An electron in a three-quarter disc with a harmonic potential: local-energy bounds

In effective atomic units, H = −½∇² + 8r² acts in the 2D continuum region r < 1, 0 < φ < 3π/2, with ψ = 0 at r = 1 and ψ = 0 on the flat part of the boundary. The wave function is regular at r = 0. Bound E, the lowest level with the angular factor sin(2φ/3), from both sides. Levels are counted within that sector.

Bounds, including intermediate ones, are rounded outwards (lower ones down, upper ones up). Gaps and shortfalls come from the printed numbers.

Since 8r² ≥ 0, and the lowest level without it is at least 5.697, E ≥ 5.697.

The angular factor is an eigenfunction of the angular Laplacian with eigenvalue −4/9. Put r = x and write the radial function as r^(2/3) f(x). On 0 < x < 1,
  Hf = [−3x f″ − 7f′ + 48x³ f]/(6x).
The boundary condition is f(1) = 0. If f > 0 inside, E lies between the extremes of the local energy e = Hf/f (Barta). For e to stay finite, f needs f′(0) = 0 and f″(1) = −(7/3)f′(1).

For f = a₀ + a₁x + a₂x² + a₃x³ that means a₁ = 0, a₀ + a₁ + a₂ + a₃ = 0 and 7a₁ + 20a₂ + 39a₃ = 0, so f = 19 − 39x² + 20x³ = (1 − x)(19 + 19x − 20x²). Then e = (130 + 152x² + 152x³ − 160x⁴)/(19 + 19x − 20x²), which is least near x = 0.19 and greatest at x = 1, so 6.22 ≤ E ≤ 137/9.

Degree 4 allows:
  f = (1 − x)(9 + 9x − 20x² + 8x³) = 9 − 29x² + 28x³ − 8x⁴,
  f′ = −58x + 84x² − 32x³,
  f″ = −58 + 168x − 96x²,
  6x·Hf = 580x − 1092x² + 944x³ − 1392x⁵ + 1344x⁶ − 384x⁷,
  e = (290 − 256x + 216x² + 216x³ − 480x⁴ + 192x⁵)/(27 + 27x − 60x² + 24x³).
Expand both polynomials in x^j(1 − x)^(5 − j):
j | numerator | denominator | ratio
0 | 290 | 27 | 10.74
1 | 1194 | 162 | 7.37
2 | 2092 | 318 | 6.58
3 | 2228 | 276 | 8.07
4 | 1026 | 111 | 9.24
5 | 178 | 18 | 9.89
The denominators are positive, so f has no other zero and e is a weighted mean of the ratios. Rows 2 and 0, rounded outwards, prove 6.57 ≤ E ≤ 10.75. Subdivision sharpens that to 7.58 ≤ E ≤ 10.75, with e least near x = 0.41.

Degree 8 does better:
  f = (1 − x)(19 + 19x − 26x² − 28x³ + 21x⁴ + 33x⁵ − 36x⁶ + 10x⁷) = 19 − 45x² − 2x³ + 49x⁴ + 12x⁵ − 69x⁶ + 46x⁷ − 10x⁸,
  f′ = −90x − 6x² + 196x³ + 60x⁴ − 414x⁵ + 322x⁶ − 80x⁷,
  f″ = −90 − 12x + 588x² + 240x³ − 2070x⁴ + 1932x⁵ − 560x⁶,
  6x·Hf = 900x + 78x² − 2224x³ − 1140x⁴ + 6948x⁵ − 8146x⁶ + 4592x⁷ + 576x⁸ − 3312x⁹ + 2208x¹⁰ − 480x¹¹,
  e = (450 + 489x − 623x² − 1193x³ + 2281x⁴ − 1792x⁵ + 504x⁶ + 792x⁷ − 864x⁸ + 240x⁹)/(57 + 57x − 78x² − 84x³ + 63x⁴ + 99x⁵ − 108x⁶ + 30x⁷).
Expand both polynomials in x^j(1 − x)^(9 − j):
j | numerator | denominator | ratio
0 | 450 | 57 | 7.895
1 | 4539 | 570 | 7.963
2 | 19489 | 2430 | 8.020
3 | 45938 | 5754 | 7.984
4 | 66124 | 8295 | 7.972
5 | 60843 | 7596 | 8.010
6 | 35665 | 4488 | 7.947
7 | 13276 | 1680 | 7.902
8 | 2912 | 366 | 7.956
9 | 284 | 36 | 7.889
Rows 9 and 2, rounded outwards, prove 7.888 ≤ E ≤ 8.021. Subdivision sharpens that to 7.888 ≤ E ≤ 7.987, with e least at x = 1.

The next level in the sector is Δ ≈ 16.0 higher. Polynomials fitted to flatten e about a numerical solution's energy, checked exactly, give:
degree | lower | upper | gap/Δ | seconds
5 | 7.4 | 8.7 | 0.081 | 0.008
7 | 7.935 | 8.015 | 0.0050 | 0.01
9 | 7.9709 | 7.9739 | 1.9e-4 | 0.02
11 | 7.972302 | 7.972389 | 5.4e-6 | 0.02
14 | 7.97234536 | 7.97234569 | 2.1e-8 | 0.04

At E ≈ 7.972 the eigenfunction's series begins 1 − 2.39x² + 2.54x⁴, and f/19 begins 1 − 2.37x² − 0.105x³ + 2.58x⁴ + 0.632x⁵. The printed f of degree 8 has ⟨r⟩ ≈ 0.4877, against 0.4880 for the eigenfunction (both uncertified). Its bounds are 0.0062 Δ apart, while its mean energy is only 7.4e-7 Δ above E (from unrounded values). The comparison bound falls short of the best upper bound by 0.14 Δ (potential's minimum).

The sector's lowest level of H + gr² is concave in g, with slope ⟨r²⟩. Local-energy bounds put it above 7.999178 at g = 0.1, above 7.945474 at g = −0.1 and below 7.972346 at g = 0. The two chords give 0.26832 ≤ ⟨r²⟩ ≤ 0.26872.